Forces and potentials from energy bounds for ¹Σg⁺ and ³Σu⁺ in N₂¹²⁺ at R = 1 bohr

Two electrons move in the continuum around fixed nuclei: N(1) and N(2) are a distance R apart, where R = 1. In atomic units Ĥ = h₁ + h₂ + 1/r₁₂, with h = −∇²/2 − 7/r_N(1) − 7/r_N(2). Energies omit the nuclear repulsion, 49/1 = 49. The point group is D∞h, of whose rotations about the z axis only multiples of 45° are used to sort the states. In each of the sectors ¹Σg⁺ (totally symmetric) and ³Σu⁺ (transforming like z), the levels are E₀ ≤ E₁ ≤ …, with each multiplet counted once. What does an enclosure of E₀ prove about the exact state?

Bounds are rounded outwards (lower ones and ρ down, upper ones up), and the factor 2λ + 2c − s is rounded up. Relative widths come from the printed numbers.

Certified lower bounds on the levels of h include −31.791 (1σg), −31.335 (1σu), −15.116 (2σg) and −11.432 (3σg). Their sums bound the levels of Ĥ, as the repulsion is positive. Bazley's projection, 1/r₁₂ ≥ (Q r₁₂ Q)⁻¹ with Q spanned by the pairs of 39 orbitals, restores part of it:

sector | some low configurations without repulsion | Bazley's E₀ ≥ | Bazley's E₁ ≥
¹Σg⁺ | (1σg)² −63.582, (1σu)² −62.670, 1σg 2σg −46.907 | −62.181 | −59.268
³Σu⁺ | 1σg 1σu −63.126, 1σu 2σg −46.451, 1σu 3σg −42.767 | −62.101 | −44.922

A normalized ψ of K correlated Gaussians has λ = ⟨Ĥ⟩ and r = (Ĥ − λ)ψ. Even with half its kinetic energy, h is certified to stay above −65. So with T the electrons' kinetic energy and any s > 0, Ĥ + c ≥ (T + s)/2 for c = 130 + s/2. Given ρ ≤ E₁ and μ ≥ ⟨r|(Ĥ + c)⁻¹|r⟩, the weighted Temple inequality bounds λ − E₀ by ε = μ(ρ + c)/(ρ − λ). Where Bazley's bound on E₀ is closer, ε is the distance to that. The part χ of ψ orthogonal to the exact state lies above ρ and has ⟨χ|Ĥ − E₀|χ⟩ ≤ ε, so ‖χ‖² ≤ b = ε/(ρ − λ) and ⟨χ|T|χ⟩ ≤ τ = 2ε + (2λ + 2c − s)b. By hydrogen's inequality ⟨χ|1/r|χ⟩ ≤ ‖χ‖‖∇χ‖, its 1/r₁₂ is at most √(bτ), and its Σ1/r over both electrons twice that. For an operator A ≥ 0, √⟨A⟩ obeys the triangle inequality, so the exact mean lies between the two values (√⟨ψ|A|ψ⟩ ± √⟨χ|A|χ⟩)², once the larger is divided by 1 − b. Each step is rounded outwards, with μ covering the rounding of λ, and each ± has one more unit in its last digit for the rounding of the root before it.

¹Σg⁺ has ρ = −59.27, s = 20 and c = 140. Some smaller bases give:

K | λ | μ | ε | b | τ | √(T in ψ) ± √τ | exact T
16 | −62.128 | 0.0171 | 0.053 | 0.0186 | 2.64 | 6.94 ± 1.64 | [28, 76]
32 | −62.1353 | 0.00150 | 0.0423 | 0.0148 | 2.10 | 6.94 ± 1.46 | [30, 72]
64 | −62.13592 | 7.03×10⁻⁵ | 0.00199 | 0.000695 | 0.0984 | 6.938 ± 0.315 | [43.8, 52.7]

At K = 128 (18 s), λ = −62.135947 and μ = 5.97×10⁻⁶. Rounding up, ε = 0.000169, b = 0.000169/2.865947 = 5.90×10⁻⁵, τ = 2·0.000169 + 135.73·5.90×10⁻⁵ = 0.00835 and √(bτ) = 0.000702.

A | mean in ψ | its root ± √(bound in χ) | exact mean | relative width
T | 48.13103 | 6.9377 ± 0.0915 | [46.8, 49.5] | 5.6%
1/r₁₂ | 1.08624 | 1.0422 ± 0.0266 | [1.03, 1.15] | 11%
Σ1/r_N(1) | 7.95380 | 2.8202 ± 0.0376 | [7.74, 8.17] | 5.4%

³Σu⁺ has ρ = −44.93, s = 50 and c = 155. Some smaller bases give:

K | λ | μ | ε | b | τ | √(T in ψ) ± √τ | exact T
16 | −62.0626 | 0.00435 | 0.0280 | 0.00164 | 0.279 | 6.992 ± 0.530 | [41, 57]
32 | −62.06430 | 0.000348 | 0.00224 | 0.000131 | 0.0223 | 6.992 ± 0.151 | [46.7, 51.1]
64 | −62.064432 | 1.60×10⁻⁵ | 0.000103 | 6.02×10⁻⁶ | 0.00103 | 6.9918 ± 0.0322 | [48.43, 49.34]

At K = 128 (18 s), λ = −62.0644377 and μ = 2.04×10⁻⁶. Rounding up, ε = 0.0000132, b = 0.0000132/17.1344377 = 7.71×10⁻⁷, τ = 2·0.0000132 + 135.88·7.71×10⁻⁷ = 0.000132 and √(bτ) = 1.01×10⁻⁵.

A | mean in ψ | its root ± √(bound in χ) | exact mean | relative width
T | 48.88518 | 6.9918 ± 0.0116 | [48.72, 49.05] | 0.68%
1/r₁₂ | 1.024366 | 1.01211 ± 0.00319 | [1.017, 1.031] | 1.4%
Σ1/r_N(1) | 7.998142 | 2.82810 ± 0.00451 | [7.972, 8.024] | 0.65%

The total energy E is E₀ ∈ [λ − ε, λ] plus the centres' own 49. The virial theorem gives the force on a uniform stretch, −R dE/dR = E + ⟨T⟩:

state | E | E + ⟨T⟩ | dE/dR | the frame tends to
¹Σg⁺ | [−13.1362, −13.1359] | [33.6638, 36.3641] | [−36.4, −33.6] | expand
³Σu⁺ | [−13.0645, −13.0644] | [35.6555, 35.9856] | [−35.99, −35.65] | expand

The exact means are ordered (with overlapping ones in braces) as follows.
T: {¹Σg⁺, ³Σu⁺}
1/r₁₂: {³Σu⁺, ¹Σg⁺}
Σ1/r_N(1): {¹Σg⁺, ³Σu⁺}